Raising a lower bound a few operators at a time: one B=C bond and one empty orbital of the molecule B=C

The molecule CH₃B (SMILES B=C). It lies in the yz plane. Bond lengths in Å: B–C 1.38. We keep 4 electrons in 5 localized RHF/cc-pVDZ orbitals, and freeze the other 10. Filled in the mean field: 1 = σ(B–C), 2 = πx(B–C). Empty: 3 = py(B), 4 = πx*(B–C), 5 = σ*(B–C).

Let a_p and b_p remove an up and a down electron from orbital p, and E_pq = a_p†a_q + b_p†b_q. Then H = Σ h_pq E_pq + ½ Σ (pq|rs) (E_pq E_rs − δ_qr E_ps) is defined by these rounded integrals, with h_pq = h_qp and (pq|rs) = (qp|rs) = (rs|pq). Any others are set to zero. That can drop small repulsion integrals, apart from their mean field, which we add to h. With that and the rounding, this H is only a model of the active space. Energies are in millihartree.
h11 = −2374, h22 = −1648, h33 = −1364, h44 = −1371, h55 = −1112, h15 = 122, h24 = 114
(11|11) = 699, (11|22) = 481, (11|33) = 437, (11|44) = 469, (11|55) = 628, (22|22) = 424, (22|33) = 352, (22|44) = 418, (22|55) = 462, (33|33) = 483, (33|44) = 390, (33|55) = 433, (44|44) = 447, (44|55) = 472, (55|55) = 610
(12|12) = 68, (13|13) = 32, (14|14) = 24, (15|15) = 124, (23|23) = 10, (24|24) = 115, (25|25) = 28, (34|34) = 16, (35|35) = 38, (45|45) = 40
(11|15) = −51, (11|24) = −36, (22|15) = −35, (22|24) = −44, (33|15) = 59, (33|24) = 61, (44|15) = −18, (44|24) = −17, (55|15) = −55, (55|24) = −37
(12|14) = −2, (12|25) = 2, (12|45) = 47, (13|35) = 32, (14|25) = 25, (15|24) = 90, (23|34) = 11, (25|45) = 3

E₀ is the lowest energy of this finite-basis H for N↑ = 2 up and N↓ = 2 down electrons. Write u_p = a_p†a_p and d_p = b_p†b_p for the occupations. ⟨H⟩ is linear in the moments, the expectation values of normal-ordered products, which make up the reduced density matrices (RDMs). As H is real, we can take the state to be real, so that a product and its adjoint have the same moment. We also average every state over exchanging up and down, so that ⟨d1⟩ = ⟨u1⟩ and so on. Minimizing ⟨H⟩ over all values of the moments that meet a chosen set of necessary conditions is a semidefinite program, and gives a lower bound (the variational 2-RDM method, or bootstrap).

The N-representability conditions that we impose are:
- Sum rules: ⟨(N↑ − 2)X⟩ = ⟨(N↓ − 2)X⟩ = 0, where X is 1, a_p†a_q or b_p†b_q.
- Box bounds: a product of occupations has a moment between 0 and 1, and any other moment is within ±0.5.
- ⟨A†A⟩ ≥ 0 for each single operator A that is a product of one or two creators or annihilators.
- The square O†O has ⟨O†O⟩ ≥ 0 for every real combination O of the operators in a chosen basis, so that their moment matrix ⟨A†B⟩ is positive semidefinite. It has a block for each way of changing N↑ and N↓, up to exchanging them: a†a (with b†b and 1), a†b, aa, ba, a†a†, a†b†, a and a†. Complete blocks give the P (pair), Q (hole pair) and G (particle–hole) conditions.

This H is small enough to diagonalize, so we do that first. To make a trial state, we take the main kets of the exact lowest state, and optimize and round their amplitudes. This trial state, which we don't normalize, gives an upper bound. In its kets, pq creates the singlet pair a_p†b_q† + a_q†b_p†, and pp creates a_p†b_p†.
ψ = 200|11 22⟩ − 33|11 44⟩ − 9|22 55⟩ + 5|12 45⟩ − 5|15 24⟩ − 4|22 33⟩ + 3|11 24⟩ − 3|11 55⟩ + 3|44 55⟩ − 2|22 44⟩
Its energy is U ≈ −5172.469, and its correlation energy, counted from its first ket, is 39. The orbitals hold 1.99, 1.94, 0.00, 0.06 and 0.01 electrons. By the gap we mean U minus the lower bound, and by a gain or loss a rise or fall of the lower bound. We also solve with complete blocks beforehand, and use that bound and E₀ to judge our progress and decide when to stop.

We start with these operators in the basis:
Complete blocks: ba
The bound is then −5890.

At each step we look for single operators or small groups that would rule out the current minimizer, and shortlist them, mainly by cheap estimates that use ψ. We try each candidate by solving again, and keep the one that raises the bound most per operator. Those that we show or work through are picked afterwards: the winner, and a sample that favours large gains and violations. Choices are made before rounding, and ties or very near ties are broken arbitrarily. Gains, losses and computed bounds follow from the rounded gaps, so a very small gain or loss shows as zero. Moments, matrix entries, weights and other diagnostics are each rounded from unrounded values, so they can disagree in the last digits, or show as zero when small. Numbers are computed in floating point unless they are called proved. Proved bounds are rounded outwards, and the windows between them come from the printed numbers, as do percentages. By the minimizer we mean the optimal moments, taken near their analytic centre if they aren't unique.

The dual solution is a certificate: it writes ⟨H⟩ as the bound plus nonnegative terms, such as weighted squares. A term's slack is its value in ψ, so the slacks add up to the gap and show where the bound, or ψ, falls short. In a tight certificate, an operator's square can therefore have a large weight only if the operator nearly annihilates ψ. A certificate's split into squares isn't unique, so squares that we quote in different places can come from different splits.

Step 1. The gap is 718. We try 12 candidates, and show 8.
Terms with most slack, taking at most one from each block: 336(0.5 + ⟨u3a2†a4⟩) has 168; 260(0.5 − ⟨a1†a2†a5a4⟩) has 124; 180(0.5 + ⟨u3a1†a5⟩) has 90.
(a) The minimizer has ⟨u3a2†a4⟩ = −0.5 (0.00 in ψ; coefficient 200 in ⟨H⟩, counting every term with this moment), ⟨u2u3⟩ = 0 and ⟨u3u4⟩ = 0. For O = a3a2 − a4a3,
⟨O†O⟩ = ⟨u2u3⟩ + ⟨u3u4⟩ + 2⟨u3a2†a4⟩ = 0.00 + 0.00 − 1.00 = −1.00, against less than 0.01 in ψ.
Adding a3a2 and a4a3 would constrain ⟨u3a2†a4⟩, whose box-bound term has slack 168. They gain 168.
(b) The minimizer has ⟨u3a1†a5⟩ = −0.5 (0.00 in ψ; coefficient 108 in ⟨H⟩), ⟨a1†a2†a5a4⟩ = 0.5 (0.02 in ψ; coefficient −260 in ⟨H⟩), ⟨u2⟩ = 0.96, ⟨u3⟩ = 0.00, ⟨u5⟩ = 0.01, ⟨u1u5⟩ = 0.01 and ⟨u2u4⟩ = 0.01. For O = a1†a5 + u3 + 0.6 a4†a2,
⟨O†O⟩ = [⟨u5⟩ − ⟨u1u5⟩] + ⟨u3⟩ + 0.36[⟨u2⟩ − ⟨u2u4⟩] + 2⟨u3a1†a5⟩ − 1.2⟨a1†a2†a5a4⟩ + 1.2⟨u3a2†a4⟩ = 0.00 + 0.00 + 0.34 − 1.00 − 0.60 − 0.60 = −1.86, against 0.33 in ψ.
Adding a1†a5, u3 and a4†a2 would constrain ⟨u3a2†a4⟩, ⟨a1†a2†a5a4⟩ and ⟨u3a1†a5⟩, whose box-bound terms have slack 168 + 124 + 90 = 382. They gain 288.
(c) The minimizer has ⟨a1†a4†a5a2⟩ = 0.5 (−0.01 in ψ; coefficient −172 in ⟨H⟩) and ⟨u4⟩ = 0.03. For O = a1†a5 + a2†a4 + u3,
⟨O†O⟩ = [⟨u5⟩ − ⟨u1u5⟩] + [⟨u4⟩ − ⟨u2u4⟩] + ⟨u3⟩ − 2⟨a1†a4†a5a2⟩ + 2⟨u3a1†a5⟩ + 2⟨u3a2†a4⟩ = 0.00 + 0.02 + 0.00 − 1.00 − 1.00 − 1.00 = −2.98, against 0.06 in ψ.
Adding a1†a5, a2†a4 and u3 would constrain ⟨u3a2†a4⟩, ⟨u3a1†a5⟩ and ⟨a1†a4†a5a2⟩, whose box-bound terms have slack 168 + 90 + 88 = 346. They gain 338.
Gains from other candidates: a2†a4 and u3 → 163; b1†b5, b2†b4 and d3 → 338; b1†b5, d3 and b4†b2 → 288; b2†b3 and b4†b3 → 127; b2†b4 and d3 → 163.
We keep a1†a5, a2†a4 and u3. Since a2†a4 takes an electron from the nearly empty πx*(B–C), it nearly annihilates ψ, and its square averages to only 0.030 there. The new certificate has a2†a4 in the square of u3 + 0.71 a2†a4 + 0.5 a1†a5, with weight 242, and its cross terms with a2†a4 supply all of the coefficient −172 of ⟨a1†a4†a5a2⟩ in ⟨H⟩.

Step 2. The gap is 380. We try 20 candidates, and show 12.
Slack in each block or other part of the certificate, leaving out any that rounds to zero: box bounds 339, single operators 3, a†a 6, ba 32.
Terms with most slack: 260(0.5 − ⟨a1†a2†a5a4⟩) has 124; 123(0.5 + ⟨a1†b2†b1a2⟩) has 62.
(a) The minimizer has ⟨a1†a2†a5a4⟩ = 0.5 (0.02 in ψ; coefficient −260 in ⟨H⟩), ⟨u2⟩ = 0.93, ⟨u5⟩ = 0.01, ⟨u1u5⟩ = 0.00 and ⟨u2u4⟩ = 0. For O = a1†a5 + 0.4 a4†a2,
⟨O†O⟩ = [⟨u5⟩ − ⟨u1u5⟩] + 0.16[⟨u2⟩ − ⟨u2u4⟩] − 0.8⟨a1†a2†a5a4⟩ = 0.01 + 0.15 − 0.40 = −0.24, against 0.14 in ψ.
Adding a4†a2 would constrain ⟨a1†a2†a5a4⟩, whose box-bound term has slack 124. It gains 99.
(b) The minimizer has ⟨u5a2†a4⟩ = 0.5 (0.00 in ψ; coefficient −160 in ⟨H⟩) and ⟨u4⟩ = 0.05. For O = a2†a4 − u5,
⟨O†O⟩ = [⟨u4⟩ − ⟨u2u4⟩] + ⟨u5⟩ − 2⟨u5a2†a4⟩ = 0.05 + 0.01 − 1.00 = −0.94, against 0.036 in ψ.
Adding u5 would constrain ⟨u5a2†a4⟩, whose box-bound term has slack 8. It gains 12.
(c) The minimizer has ⟨u4a1†a5⟩ = −0.5 (0.00 in ψ; coefficient −72 in ⟨H⟩), ⟨u1a2†a4⟩ = −0.5 (0.01 in ψ; coefficient −136 in ⟨H⟩), ⟨u1u2⟩ = 0.93, ⟨u1u4⟩ = 0.04 and ⟨u4u5⟩ = 0.01. For O = a4a1 − a5a4 + 0.6 a2a1,
⟨O†O⟩ = ⟨u1u4⟩ + ⟨u4u5⟩ + 0.36⟨u1u2⟩ + 2⟨u4a1†a5⟩ + 1.2⟨u1a2†a4⟩ − 1.2⟨a1†a2†a5a4⟩ = 0.04 + 0.01 + 0.33 − 1.00 − 0.60 − 0.60 = −1.82, against 0.36 in ψ.
Adding a2a1, a4a1 and a5a4 would constrain ⟨a1†a2†a5a4⟩, ⟨u4a1†a5⟩ and ⟨u1a2†a4⟩, whose box-bound terms have slack 124 + 31 + 4 = 159. They gain 143.
Gains from other candidates: u1 → 9; u2 → 30; u4 → 37; a5†a1 → 67; b1†b5 and b4†b2 → 124; b4†b2 → 9; a1†b1 and a2†b2 → 62; a5a1 and a4a2 → 44; a1†b2† and a2†b1† → 61.
We keep a4†a2, which moves an electron from πx(B–C) to πx*(B–C). The new certificate has a4†a2 in the square of a1†a5 + 0.21 u3 + 0.17 a4†a2 + 0.13 a2†a4, with weight 782, and its cross terms with a4†a2 supply all of the coefficient −260 of ⟨a1†a2†a5a4⟩ in ⟨H⟩.

Step 3. The gap is 281.0. We try 21 candidates, and show 9.
Slack by part: box bounds 213, single operators 2, a†a 23, ba 43.
(a) The minimizer has ⟨u5a2†a4⟩ = 0.5 (0.00 in ψ; coefficient −160 in ⟨H⟩), ⟨u4⟩ = 0.04, ⟨u5⟩ = 0.02 and ⟨u2u4⟩ = 0. For O = a2†a4 − u5,
⟨O†O⟩ = [⟨u4⟩ − ⟨u2u4⟩] + ⟨u5⟩ − 2⟨u5a2†a4⟩ = 0.04 + 0.02 − 1.00 = −0.94, against 0.036 in ψ.
Adding u5 would constrain ⟨u5a2†a4⟩, whose box-bound term has slack 12. It gains 12.0.
(b) The minimizer has ⟨u4a1†a5⟩ = −0.5 (0.00 in ψ; coefficient −72 in ⟨H⟩) and ⟨u1u5⟩ = 0. For O = a1†a5 + u4,
⟨O†O⟩ = [⟨u5⟩ − ⟨u1u5⟩] + ⟨u4⟩ + 2⟨u4a1†a5⟩ = 0.02 + 0.04 − 1.00 = −0.94, against 0.035 in ψ.
Adding u4 would constrain ⟨u4a1†a5⟩, whose box-bound term has slack 38. It gains 37.6.
Gains from other candidates: u1 → 9.8; a1†a2, a4†a5 and b1†b2 → 101.9; u2 → 34.3; b5†b1 → 14.1; a1†b1 and a2†b2 → 59.8; a5a1 and a4a2 → 44.0; a1†b2† and a2†b1† → 56.7.
We keep u4, which counts the up electrons in πx*(B–C). The new certificate has u4 in the square of a1†a5 + 0.16 a4†a2 + 0.05 u4 + 0.03 a2†a4 + …, with weight 729.

Step 4. The gap is 243.4. We try 20 candidates, and show 11.
(a) The minimizer has ⟨a1†b2†b1a2⟩ = −0.5 (0.00 in ψ; coefficient 136 in ⟨H⟩), ⟨a1†a5†a4a2⟩ = −0.5 (0.00 in ψ; coefficient 88 in ⟨H⟩), ⟨u2⟩ = 0.94, ⟨u5⟩ = 0.03, ⟨u1u2⟩ = 0.94, ⟨u4u5⟩ = 0.03 and ⟨a1†b5†b4a2⟩ = 0.00. For O = a1†a2 + 0.7 a4†a5 + 0.7 b1†b2,
⟨O†O⟩ = 1.49[⟨u2⟩ − ⟨u1u2⟩] + 0.49[⟨u5⟩ − ⟨u4u5⟩] + 1.4⟨a1†a5†a4a2⟩ + 1.4⟨a1†b2†b1a2⟩ + 0.98⟨a1†b5†b4a2⟩ = 0.00 + 0.00 − 0.70 − 0.70 + 0.00 = −1.40, against 0.01 in ψ.
Adding a1†a2, a4†a5 and b1†b2 would constrain ⟨a1†b2†b1a2⟩ and ⟨a1†a5†a4a2⟩, whose box-bound terms have slack 60 + 44 = 104. They gain 101.5, though none of them helps alone.
(b) The minimizer has ⟨u1u5⟩ = 0 and ⟨u2u4⟩ = 0. For O = a5a1 + a4a2,
⟨O†O⟩ = ⟨u1u5⟩ + ⟨u2u4⟩ + 2⟨a1†a5†a4a2⟩ = 0.00 + 0.00 − 1.00 = −1.00, against less than 0.01 in ψ.
Adding a5a1 and a4a2 would constrain ⟨a1†a5†a4a2⟩, whose box-bound term has slack 44. They gain 44.0.
Gains from other candidates: u1 → 9.4; a1†a2 and b1†b2 → 58.3; u5 → 12.0; b2†b4 → 15.2; b4†b2 → 19.8; b5†b1 → 14.1; a1†b1 and a2†b2 → 59.5; a1†b2 and a2†b1 → 58.2; a1†b2† and a2†b1† → 56.4.
We keep a1†a2, a4†a5 and b1†b2. Since a1†a2 puts an electron into the nearly full σ(B–C), it nearly annihilates ψ, and its square averages to only 0.0054 there. The new certificate has a1†a2 in the square of a1†a2 + 0.81 b1†b2 + 0.6 a4†a5, with weight 74, and its cross terms with a1†a2 supply 120 of the coefficient 136 of ⟨a1†b2†b1a2⟩ in ⟨H⟩.

In tables, O combines the new operators, and perhaps some already in the basis, so that its square has a negative average at the minimizer.

Step 5. The gap is 141.9. We try 29 candidates, and show 6.
Terms with most slack: 117(0.5 + ⟨a1†b1†b2a2⟩) has 59; the square of a1†a5 + 0.3 u3 + 0.18 a2†a4 + 0.18 a4†a2 + … with weight 701 has 23.
The off-diagonal moments that lower the minimizer's energy most, relative to ψ, are ⟨u5a2†a4⟩ = 0.5 (0.00 in ψ; coefficient −160 in ⟨H⟩), ⟨a1†b1†b2a2⟩ = −0.5 (0.00 in ψ; coefficient 136 in ⟨H⟩), ⟨a1†b2†b4a5⟩ = −0.16 (−0.05 in ψ; coefficient 360 in ⟨H⟩) and ⟨a1†a2†a5a4⟩ = 0.17 (0.02 in ψ; coefficient −260 in ⟨H⟩).
add | O | ⟨O†O⟩ | in ψ | gain
a2†a1 | a2†a1 + b1†b2 | −0.91 | 0.040 | 54.7
a2†a5 | a2†a5 + a4†a5 | −1.0 | 0.01 | 12.3
b2†b1 | a1†a2 + b2†b1 | −0.91 | 0.040 | 56.5
d4 | a1†a5 + 0.8 d4 − 0.6 u4 + 0.2 a4†a2 | −0.027 | 0.035 | 1.2
a5a2, a5a4 | a5a2 − a5a4 | −1.0 | 0.01 | 12.0
a1†b1†, a2†b2† | a1†b1† + a2†b2† | −0.92 | 0.034 | 53.4
We keep b2†b1, which moves an electron from σ(B–C) to πx(B–C).

If a square averages to −v at the minimizer, forcing it up to zero should raise the bound by about kv²/2, where k is its stiffness. A new operator often gains more than that, since it allows other squares too. One extra solve gives the stiffness of every square: 1/k = gᵀ(∇²Φ)⁻¹g, where g is the gradient of that average with respect to the independent moments, and Φ = −μ Σ log det is the interior-point solver's barrier, summed over the blocks and scalar inequalities, at the central path's point with μ = gap/200. These estimates can be a poor guide, so we leave them out at steps where box bounds account for much of the gap, and out of a step's table, or its set of worked examples, if that has an estimate far above the gap.

Step 6. The gap is 85.4. We try 31 candidates, and show 7.
Slack by part: box bounds 12, single operators 2, a†a 27, ba 44.
Off the diagonal, the energy is lowered most by ⟨u5a2†a4⟩ = 0.5 (0.00 in ψ; coefficient −160 in ⟨H⟩), ⟨a1†b2†b4a5⟩ = −0.16 (−0.05 in ψ; coefficient 360 in ⟨H⟩), ⟨a1†a2†a5a4⟩ = 0.17 (0.02 in ψ; coefficient −260 in ⟨H⟩) and ⟨a1†b1†b5a5⟩ = −0.16 (−0.05 in ψ; coefficient 248 in ⟨H⟩).
add | lowest eigenvector of the enlarged matrix | eigenvalue −v | eigenvector's square in ψ | k | kv²/2 | gain
a1†a4 | 0.7 a1†a4 − 0.7 a1†a2 − 0.2 b1†b2 − 0.05 b2†b1 + … | −0.47 | 0.004 | 810 | 89 | 11.9
a2†a1 | 0.6 a1†a2 + 0.6 b1†b2 + 0.4 b2†b1 + 0.3 a2†a1 + … | −0.0075 | 0.013 | 16000 | 0.5 | 0.8
a2†a5 | 0.7 a2†a5 + 0.7 a4†a5 + 0.06 b2†b1 + … | −0.49 | 0.003 | 1200 | 144 | 12.7
u5 | 0.7 u5 − 0.6 a2†a4 − 0.3 a4†a2 − 0.08 a1†a5 + … | −0.56 | 0.080 | 710 | 111 | 12.0
b4†b2 | 0.7 a1†a5 + 0.6 a2†a4 + 0.3 u3 + 0.2 b4†b2 + … | −0.054 | 0.029 | 11000 | 16 | 24.6
a1†a2†, a4†a5† | a1†a2† − 0.2 a4†a5† | −0.030 | 0.022 | 15000 | 6.8 | 4.0
a1†b1†, a1†b5†, a5†b5† | 0.7 a1†b5† − 0.7 a1†b1† − 0.1 a5†b5† | −0.055 | 0.011 | 1500 | 2.3 | 2.0
We keep b4†b2, which moves an electron from πx(B–C) to πx*(B–C). The new certificate has b4†b2 in the square of a1†a5 + 0.44 a2†a4 + 0.4 u3 + 0.18 b4†b2 + …, with weight 596, and its cross terms with b4†b2 supply 217 of the coefficient 360 of ⟨a1†b2†b4a5⟩ in ⟨H⟩.

Step 7. The gap is 60.8. We try 30 candidates, and show 13.
Slack by part: box bounds 13, single operators 2, a†a 18, ba 28.
(a) The minimizer has ⟨a1†b2†b1a4⟩ = 0.16 (0.00 in ψ; coefficient −8 in ⟨H⟩), ⟨u1⟩ = 0.98, ⟨u2⟩ = 0.95, ⟨u4⟩ = 0.05, ⟨u1d2⟩ = 0.95 and ⟨u1d4⟩ = 0.03. For O = a1†b2† − a4†b1†,
⟨O†O⟩ = [1 − ⟨u1⟩ − ⟨u2⟩ + ⟨u1d2⟩] + [1 − ⟨u1⟩ − ⟨u4⟩ + ⟨u1d4⟩] − 2⟨a1†b2†b1a4⟩ = 0.02 + 0.00 − 0.32 = −0.30, against 0.007 in ψ.
Adding a1†b2† and a4†b1† would give the enlarged matrix the lowest eigenvalue −0.14, whose eigenvector's square has stiffness 240, which suggests a gain of 2.4. They gain 1.7.
(b) The minimizer has ⟨a1†a2†a5a4⟩ = 0.13 (0.02 in ψ; coefficient −260 in ⟨H⟩), ⟨a1†b4†b2a5⟩ = −0.018 (0.005 in ψ; coefficient 360 in ⟨H⟩), ⟨a2†b2†b4a4⟩ = −0.20 (−0.16 in ψ; coefficient 230 in ⟨H⟩), ⟨u4⟩ = 0.045, ⟨u5⟩ = 0.025, ⟨u1u5⟩ = 0 and ⟨u2u4⟩ = 0. For O = a2†a4 + b1†b5 + 0.3 b4†b2,
⟨O†O⟩ = [⟨u4⟩ − ⟨u2u4⟩] + [⟨u5⟩ − ⟨u1u5⟩] + 0.09[⟨u2⟩ − ⟨u2u4⟩] + 2⟨a1†b4†b2a5⟩ + 0.6⟨a2†b2†b4a4⟩ − 0.6⟨a1†a2†a5a4⟩ = 0.045 + 0.025 + 0.086 − 0.036 − 0.120 − 0.078 = −0.078, against 0.022 in ψ.
Adding b1†b5 would give eigenvalue −0.046 and stiffness 9000, so we expect 10. It gains 18.3.
Gains from other candidates: a1†a4 → 13.9; a2†a1 → 1.6; a2†a5 → 13.8; a5†a1 → 3.5; u5 → 12.1; b2†b5 → 0.7; b5†b1 → 16.7; d5 → 13.2; a5a2 and a5a4 → 12.0; a1†a2† and a1†a4† → 11.8; a2†a5† and a4†a5† → 4.6.
We keep b1†b5, which moves an electron from σ*(B–C) to σ(B–C).

Step 8. The gap is 42.5. We try 29 candidates, and show 7.
Slack by part: box bounds 12.7, single operators 1.8, a†a 8.7, ba 19.3.
Terms with most slack: 24(0.5 + ⟨u1a2†a4⟩) has 12; the square of b5a5 + 0.29 b3a3 + 0.24 b4a4 + 0.18 b1a1 + … with weight 633 has 10; the square of b1†b5 + 0.72 a1†a5 + 0.58 a2†a4 + 0.53 u3 + … with weight 399 has 6.
(a) The minimizer has ⟨u1a2†a4⟩ = −0.5 (0.01 in ψ; coefficient −136 in ⟨H⟩), ⟨u2⟩ = 0.96, ⟨u4⟩ = 0.03, ⟨u1u2⟩ = 0.94, ⟨u1u4⟩ = 0.03 and ⟨a2†a4⟩ = −0.02. For O = b1†b2 − b1†b4,
⟨O†O⟩ = [⟨u2⟩ − ⟨u1u2⟩] + [⟨u4⟩ − ⟨u1u4⟩] − 2[⟨a2†a4⟩ − ⟨u1a2†a4⟩] = 0.02 + 0.00 − 0.96 = −0.94, against 0.007 in ψ.
Adding b1†b4 gains 13.3.
(b) The minimizer has ⟨u5a2†a4⟩ = 0.48 (0.00 in ψ; coefficient −160 in ⟨H⟩), ⟨u2u5⟩ = 0.02 and ⟨u4u5⟩ = 0. For O = a5a2 − a5a4,
⟨O†O⟩ = ⟨u2u5⟩ + ⟨u4u5⟩ − 2⟨u5a2†a4⟩ = 0.02 + 0.00 − 0.96 = −0.94, against 0.01 in ψ.
Adding a5a2 and a5a4 gains 11.4.
Gains from other candidates: a1†a4 → 13.3; a5†a1 → 8.4; u5 → 11.7; d5 → 11.6; a1†a2† and a1†a4† → 11.3.
We keep b1†b4, which moves an electron from πx*(B–C) to σ(B–C).

Step 9. The gap is 29.17. We try 29 candidates, and show 11.
(a) The minimizer has ⟨a1†b1†b5a5⟩ = −0.12 (−0.05 in ψ; coefficient 248 in ⟨H⟩) and ⟨a1†b2†b4a5⟩ = −0.079 (−0.049 in ψ; coefficient 360 in ⟨H⟩). For A = a1†a5, B = b4†b2, C = b5†b1 and D = a4†a2,
⟨A†A⟩ = ⟨u5⟩ − ⟨u1u5⟩ = 0.0159
⟨A†B⟩ = ⟨a1†b2†b4a5⟩ = −0.079, ⟨B†B⟩ = ⟨u2⟩ − ⟨u2u4⟩ = 0.96
⟨A†C⟩ = ⟨a1†b1†b5a5⟩ = −0.122, ⟨B†C⟩ = −⟨a1†a4†a5a2⟩ = 0.02, ⟨C†C⟩ = ⟨u1⟩ − ⟨u1u5⟩ = 0.98
⟨A†D⟩ = −⟨a1†a2†a5a4⟩ = −0.059, ⟨B†D⟩ = ⟨a2†b4†b2a4⟩ = 0.00, ⟨C†D⟩ = ⟨a1†b4†b2a5⟩ = 0.01, ⟨D†D⟩ = ⟨u2⟩ − ⟨u2u4⟩ = 0.96
So O = A + 0.1B + 0.1C + 0.06D has ⟨O†O⟩ = −0.0080, against 0.0067 in ψ.
Adding b5†b1 would give eigenvalue −0.014 and stiffness 42000, so we expect 4.1. It gains 9.05.
(b) The minimizer has ⟨a1†b1†b2a2⟩ = −0.019 (0.002 in ψ; coefficient 136 in ⟨H⟩) and ⟨u2⟩ = 0.961 (0.970 in ψ). For A = a1†a2, B = a5†a4 and C = b2†b1,
⟨A†A⟩ = ⟨u2⟩ − ⟨u1u2⟩ = 0.0158
⟨A†B⟩ = ⟨a1†a4†a5a2⟩ = −0.0176, ⟨B†B⟩ = ⟨u4⟩ − ⟨u4u5⟩ = 0.032
⟨A†C⟩ = ⟨a1†b1†b2a2⟩ = −0.0191, ⟨B†C⟩ = ⟨a1†b5†b4a2⟩ = −0.0009, ⟨C†C⟩ = ⟨u1⟩ − ⟨u1u2⟩ = 0.039
So O = A + 0.5B + 0.5C has ⟨O†O⟩ = −0.0036, against 0.012 in ψ.
Adding a5†a4 would give eigenvalue −0.0071 and stiffness 68000, so we expect 1.7. It gains 1.70.
Gains from other candidates: a1†a4 → 0.30; u2 and d2 → 3.00; a5†a1 → 8.50; a5†a2 → 0.39; d1 and d2 → 3.24; b5†b4 → 0.74; a1†b1 and a1†b5 → 1.75; a1†b1† and a1†b5† → 1.89; a1†b1† and a5†b1† → 1.89.
We keep b5†b1, which moves an electron from σ(B–C) to σ*(B–C). To see why a1†a5 and b5†b1 go together, note that a1†a5|22 55⟩ = b5†b1|11 22⟩. These kets have amplitudes −9 and 200 in ψ, so they cancel in a1†a5 + 0.045 b5†b1. Its square averages to 0.0031 in ψ, against 0.0052 for a1†a5 alone. The new certificate has b5†b1 in the square of a1†a5 + 0.29 b1†b5 + 0.27 a2†a4 + 0.08 b5†b1 + …, with weight 973, and its cross terms with b5†b1 supply 161 of the coefficient 248 of ⟨a1†b1†b5a5⟩ in ⟨H⟩.

Step 10. The gap is 20.12. We try 28 candidates, and show 8.
Slack by part: box bounds 0.6, single operators 1.1, a†a 6.1, ba 12.3.
Off the diagonal, the energy is lowered most by ⟨d1a1†a5⟩ = 0.07 (0.00 in ψ; coefficient −204 in ⟨H⟩), ⟨a2†a4⟩ = −0.019 (0.012 in ψ; coefficient 456 in ⟨H⟩) and ⟨a1†a2†a5a4⟩ = 0.057 (0.024 in ψ; coefficient −260 in ⟨H⟩).
add | eigenvector | −v | in ψ | k | kv²/2 | gain
u1, u2, b2†b4 | 0.5 b2†b4 + 0.5 u1 − 0.5 u2 − 0.5 b1†b5 + … | −0.10 | 0.010 | 280 | 1.4 | 4.93
a2†a1 | 0.6 b1†b2 + 0.5 a1†a2 + 0.5 a4†a5 + 0.4 a2†a1 + … | −0.0060 | 0.0084 | 65000 | 1.2 | 1.07
u2, d2 | 0.5 d2 − 0.5 u2 − 0.4 a2†a4 − 0.4 b1†b5 + … | −0.065 | 0.0031 | 1200 | 2.5 | 3.85
a5†a1 | 0.7 a2†a4 + 0.7 b1†b5 + 0.2 u3 + 0.08 a5†a1 + … | −0.0065 | 0.0026 | 64000 | 1.4 | 2.39
d1 | 0.7 a1†a5 − 0.7 a2†a4 − 0.1 d1 − 0.08 u3 + … | −0.0095 | 0.013 | 6000 | 0.27 | 2.40
d1, d2 | 0.6 a2†a4 + 0.5 d1 − 0.5 a1†a5 − 0.5 d2 + … | −0.10 | 0.008 | 280 | 1.4 | 3.94
b2†b5 | 0.7 b2†b5 + 0.7 a1†a2 + 0.2 b2†b1 + 0.09 b1†b2 + … | −0.028 | 0.0049 | 970 | 0.38 | 0.65
a1†b1, a1†b5 | 0.7 a1†b5 + 0.7 a1†b1 | −0.047 | 0.0032 | 2200 | 2.4 | 2.38
We keep d1, which counts the down electrons in σ(B–C). The new certificate has d1 in the square of a1†a5 − 0.23 a2†a4 + 0.12 b1†b5 − 0.023 d1 + …, with weight 856, and its cross terms with d1 supply −40 of the coefficient −204 of ⟨d1a1†a5⟩ in ⟨H⟩.

Step 11. The gap is 17.72. We try 27 candidates, and show 8.
add | eigenvector | −v | in ψ | k | kv²/2 | gain
u1 | 0.5 d1 − 0.5 u1 − 0.4 a1†a5 + 0.4 b1†b5 + … | −0.032 | 0.0028 | 2200 | 1.1 | 1.52
a4†a1 | b1†b4 − 0.1 a4†a5 + 0.08 a4†a1 − 0.08 b1†b2 + … | −0.0053 | 0.0057 | 21000 | 0.29 | 0.55
a5†a1 | 0.7 a2†a4 + 0.7 b1†b5 + 0.2 u3 + 0.08 a5†a1 + … | −0.0056 | 0.0026 | 63000 | 1.0 | 2.08
d2 | 0.5 a1†a5 − 0.5 a2†a4 + 0.5 d2 − 0.4 d1 + … | −0.049 | 0.0057 | 940 | 1.1 | 1.54
b2†b4 | 0.7 a1†a5 + 0.6 b2†b4 − 0.2 b1†b5 + 0.1 a4†a2 + … | −0.0051 | 0.0027 | 20000 | 0.26 | 0.86
d3 | 0.6 u3 + 0.5 a2†a4 − 0.5 d3 + 0.2 b1†b5 + … | −0.0014 | 0.0011 | 12000 | 0.01 | 0.32
a1†b1, a4†b4 | 0.7 a4†b4 − 0.7 a1†b1 | −0.023 | 0.0025 | 5000 | 1.3 | 1.19
a1†b4†, a4†b1† | 0.7 a1†b4† + 0.7 a4†b1† | −0.025 | 0.0023 | 5100 | 1.6 | 1.24
We keep a5†a1, which moves an electron from σ(B–C) to σ*(B–C). The new certificate has a5†a1 in the square of a1†a5 + 0.82 a2†a4 + 0.77 b1†b5 + 0.07 a5†a1 + …, with weight 337, and its cross terms with a5†a1 supply −39 of the coefficient −260 of ⟨a1†a2†a5a4⟩ in ⟨H⟩.

Steps 12 to 18, showing only what we keep:
step | gap | add | O | ⟨O†O⟩ | in ψ | gain
12 | 15.64 | a1†a4 | a1†a4 + b1†b4 | −0.056 | 0.0006 | 1.67
13 | 13.97 | u1 | a1†a5 + 0.9 u1 − 0.9 d1 − 0.7 a2†a4 | −0.090 | 0.011 | 1.83
14 | 12.14 | a5†a4 | a1†a2 + 0.4 a5†a4 + 0.4 b2†b1 | −0.0051 | 0.0082 | 1.61
15 | 10.53 | a4†a1, a5†a2 | b1†b4 + 0.1 a4†a1 + 0.06 a5†a2 | −0.0083 | 0.010 | 1.77
16 | 8.76 | b2†b5 | b2†b5 + 0.9 b1†b4 + 0.1 a4†a1 + 0.1 a5†a2 | −0.0064 | 0.0093 | 0.65
17 | 8.11 | b2†b4 | b2†b4 + 0.9 a2†a4 + 0.2 a4†a2 + 0.16 b4†b2 + 0.1 a5†a1 | −0.0095 | 0.0087 | 0.94
18 | 7.17 | a2†a1 | b2†b5 + 0.5 a4†a5 + 0.4 a2†a1 + 0.05 a4†a1 | −0.0032 | 0.0034 | 0.81

With 23 operators added, the bound is −5178.83 and the gap is 6.36. We stop here to keep the program small.

Gains from completing one block: a†a → 2.51; a†b → 1.68; aa → 0.40; a†a† → 0.03; a†b† → 1.93.
Completing every block, which gives all of P, Q and G, would leave a gap of 1.717. Adding the T1 and T2 conditions as well, ⟨O†O + OO†⟩ ≥ 0 for every cubic O, would leave 0.193.

Call an orbital full if it holds over 1.5 electrons in ψ, empty if under 0.5, and otherwise half-full. This is what the bound loses when a whole class of operators is taken out of the basis, leaving aside the constant and any linear operators:
takes electrons from | puts them into | operators | loss
full | full | 6 | 137.9
empty | full | 7 | 256.5
empty | empty | 4 | 275.2
full | empty | 6 | 157.2
full, full | – | 4 | 43.1
empty, full | – | 12 | 297
empty, empty | – | 9 | 413

The sum-of-squares certificate for the conditions that we chose, rounded to rational numbers and verified in exact arithmetic, proves E₀ ≥ −5178.83. These are some of its main squares:
weight | operator | slack
1110 | b1†b5 + 0.23 a1†a5 + 0.1 a2†a4 + 0.09 u3 + … | 0.7
419 | a2†a4 + 0.56 a1†a5 + 0.37 u3 + 0.29 b2†b4 + … | 0.3
417 | b1†b4 + 0.67 b2†b5 + 0.07 a1†a4 − 0.07 a4†a5 + … | 0.8
355 | a4†a5 + 0.82 a1†a2 + 0.35 a5†a4 + 0.28 a2†a1 + … | 0.7
224 | b5a5 + 0.17 b4a4 − 0.1 b5a1 − 0.1 b1a5 + … | 0.2
86 | b4a4 + 0.37 b5a1 + 0.28 b2a4 + 0.26 b4a2 + … | 0.1

With the trial state, we have proved −5178.83 ≤ E₀ ≤ −5172.46, a window of 6.37, or 16% of ψ's correlation energy. Our earlier diagonalization gave E₀ ≈ −5172.66, so the lower bound is off by 6.17 and the upper by 0.20.